Ground-state bootstrap of two coupled Kerr oscillators and one linear mode

Bosonic modes a, b and c have, with no cut-off on the number of quanta,
  H = a†²a² − a†a + b†²b² − b†b + 4c†c − 0.25(a†b + b†a) − 0.25(a†c + c†a).
Bound its lowest eigenvalue E₀ on both sides.

Bounds, including derived ones, are rounded outwards (lower ones down, upper ones up). Widths, growth factors and percentages come from the printed numbers, and keep two significant digits.

H conserves a†a + b†b + c†c. Means are taken in a ground state, averaged over all phase rotations that fix H and complex conjugation, so they are real. The equations of motion are
  [a, H] = 2a†a² − a − 0.25b − 0.25c
  [b, H] = 2b†b² − 0.25a − b
  [c, H] = −0.25a + 4c
Stationarity, ⟨[O, H]⟩ = 0, gives
  O = a†b: −2⟨a†b†a²⟩ + 2⟨b†²ab⟩ − 0.25⟨a†a⟩ + 0.25⟨b†b⟩ + 0.25⟨c†b⟩ = 0
  O = c†a: 2⟨a†c†a²⟩ + 0.25⟨a†a⟩ − 5⟨c†a⟩ − 0.25⟨c†b⟩ − 0.25⟨c†c⟩ = 0
No operator lowers the ground energy, so ⟨O†[H, O]⟩ ≥ 0:
  O = a: −2⟨a†²a²⟩ + ⟨a†a⟩ + 0.25⟨b†a⟩ + 0.25⟨c†a⟩ ≥ 0
  O = a†: 2⟨a†²a²⟩ + 3⟨a†a⟩ − 0.25⟨b†a⟩ − 0.25⟨c†a⟩ − 1 ≥ 0
  O = b: −2⟨b†²b²⟩ + 0.25⟨b†a⟩ + ⟨b†b⟩ ≥ 0
  O = b†: 2⟨b†²b²⟩ − 0.25⟨b†a⟩ + 3⟨b†b⟩ − 1 ≥ 0
  O = a†a: 0.25⟨b†a⟩ + 0.25⟨c†a⟩ ≥ 0
  O = a†b: 2⟨a†²b†a²b⟩ − 2⟨a†b†²ab²⟩ + 0.25⟨a†b†a²⟩ + 4⟨a†b†ab⟩ − 0.25⟨b†²ab⟩ − 0.25⟨b†c†ab⟩ − 2⟨b†²b²⟩ + 0.25⟨b†a⟩ ≥ 0

For a short certificate, H equals −2.17 + Σ v†Gv, where the positive pivots of G's Gaussian elimination show that it is a sum of squares:
  v = (b†b, b†a, a†b, a†a, 1), G = [0.959, −0.107, 0.1234, −0.03231, −0.9934; −0.107, 0.0276, −0.0265, 0.1236, −0.0188; 0.1234, −0.0265, 0.0278, −0.108, −0.0162; −0.03231, 0.1236, −0.108, 0.963, −1.0038; −0.9934, −0.0188, −0.0162, −1.0038, 2.17], pivots ≈ 0.96, 0.016, 0.0016, 0.017, 0.022
    v†Gv = 0.963a†²a² + 0.0156(a†²ab + a†b†a²) − 0.0265(a†²b² + b†²a²) − 0.00922a†b†ab + 0.0164(a†b†b² + b†²ab) + 0.959b†²b² − 1.017a†a − 0.25(a†b + b†a) − b†b + 2.17
  v = (c, a), G = [4, −0.25; −0.25, 0.017], pivots ≈ 4.0, 0.0014
    v†Gv = 0.017a†a − 0.25(a†c + c†a) + 4c†c
  v = (b², ab, a²), G = [0.041, −0.0164, 0.0265; −0.0164, 0.00922, −0.0156; 0.0265, −0.0156, 0.037], pivots ≈ 0.041, 0.0027, 0.010
    v†Gv = 0.037a†²a² − 0.0156(a†²ab + a†b†a²) + 0.0265(a†²b² + b†²a²) + 0.00922a†b†ab − 0.0164(a†b†b² + b†²ab) + 0.041b†²b²
So E₀ ≥ −2.17. With squares only, the optimum has ⟨(a†a + b†b − 2)(a†a + b†b − 3)⟩ = −0.10, which no whole number of quanta allows. Imposing the sign of such products, near the mean numbers that diagonalization gives for the Kerr modes and their total, closes 65% of its distance from the best upper bound found below.

By themselves, squares O†O with O above weight 2 add nothing, since their leading terms can't cancel. They count in the rows that impose both ⟨O†O⟩ ≥ 0 and ⟨O†[H, O]⟩ ≥ 0, which do not use the products. The weights are 1 for a and b and 2 for c. The table has the least and greatest ⟨H⟩ that the constraints allow, for all O up to a weight, from exactly checked semidefinite duals. The width between them is relative to 1.34, the best upper bound's gain over the best coherent state, whose energy is about −0.791.

constraints | free moments | lower | upper | width | seconds
squares only | 12 | −2.1408 | none | — | 0.05
squares and such products | 12 | −2.1341 | none | — | 0.08
both, weight 2 | 18 | −2.1405 | −0.33 | 1.4 | 0.1
both, weight 3 | 45 | −2.130538 | −1.82 | 0.23 | 0.5
both, weight 4 | 88 | −2.13051893 | −2.13051892 | 7.5×10⁻⁹ | 3

A trial state with 18 oscillator states a mode gives E₀ ≤ −2.13051892. With constraints left out at weight 3, each bound's distance from the opposite end of the best interval, [−2.13051893, −2.13051892], grows by the factor in brackets:

restriction | lower | upper
O above weight 2 only annihilates | −2.1405 (×520) | −0.33 (×5.8)
O above weight 2 has at most one creation operator | −2.130556 (×1.9) | −0.67 (×4.7)
no O above weight 2 mixes modes | −2.1399 (×490) | −1.40 (×2.4)
⟨O†[H, O]⟩ ≥ 0 only to weight 2, stationarity kept | −2.1387 (×430) | −0.33 (×5.8)
⟨O†O⟩ only to weight 2 | −2.1399 (×490) | −1.61 (×1.7)

With ⟨H⟩ at most the trial state's energy, the constraints bound other means, beside uncertified values.

mean of | certified at weight 3 | an optimum with squares only
a†a | [0.99842, 0.99881] | 1.06
b†b | [0.9990, 1.0017] | 1.06
c†c | [0.002492, 0.002497] | 0.0041
a†²a² | [0.05350, 0.05423] | 0.12
a†b + b†a | [0.8943, 0.8970] | 0.99
a†b†ab | [0.9447, 0.9477] | 1.06

The best coherent state, rounded to a = 0.8, b = 0.8 and c = 0, gives E₀ ≤ −0.780. On the Fock states |0, 1, 1⟩, |0, 2, 0⟩, |1, 0, 1⟩, |1, 1, 0⟩, |2, 0, 0⟩,
  H = [3, 0, −0.25, −0.25, 0; 0, 0, 0, −0.25√2, 0; −0.25, 0, 3, 0, −0.25√2; −0.25, −0.25√2, 0, −2, −0.25√2; 0, 0, −0.25√2, −0.25√2, 0],
and the vector (0.05, 0.17, 0.01, 1, 0.17) gives E₀ ≤ −2.13039. The ratio ⟨a†²a²⟩/⟨a†a⟩² is in [0.0536, 0.0545], so the number distribution is narrower than Poisson's. The covariance of a†a and b†b is negative, in [−0.0559, −0.0497].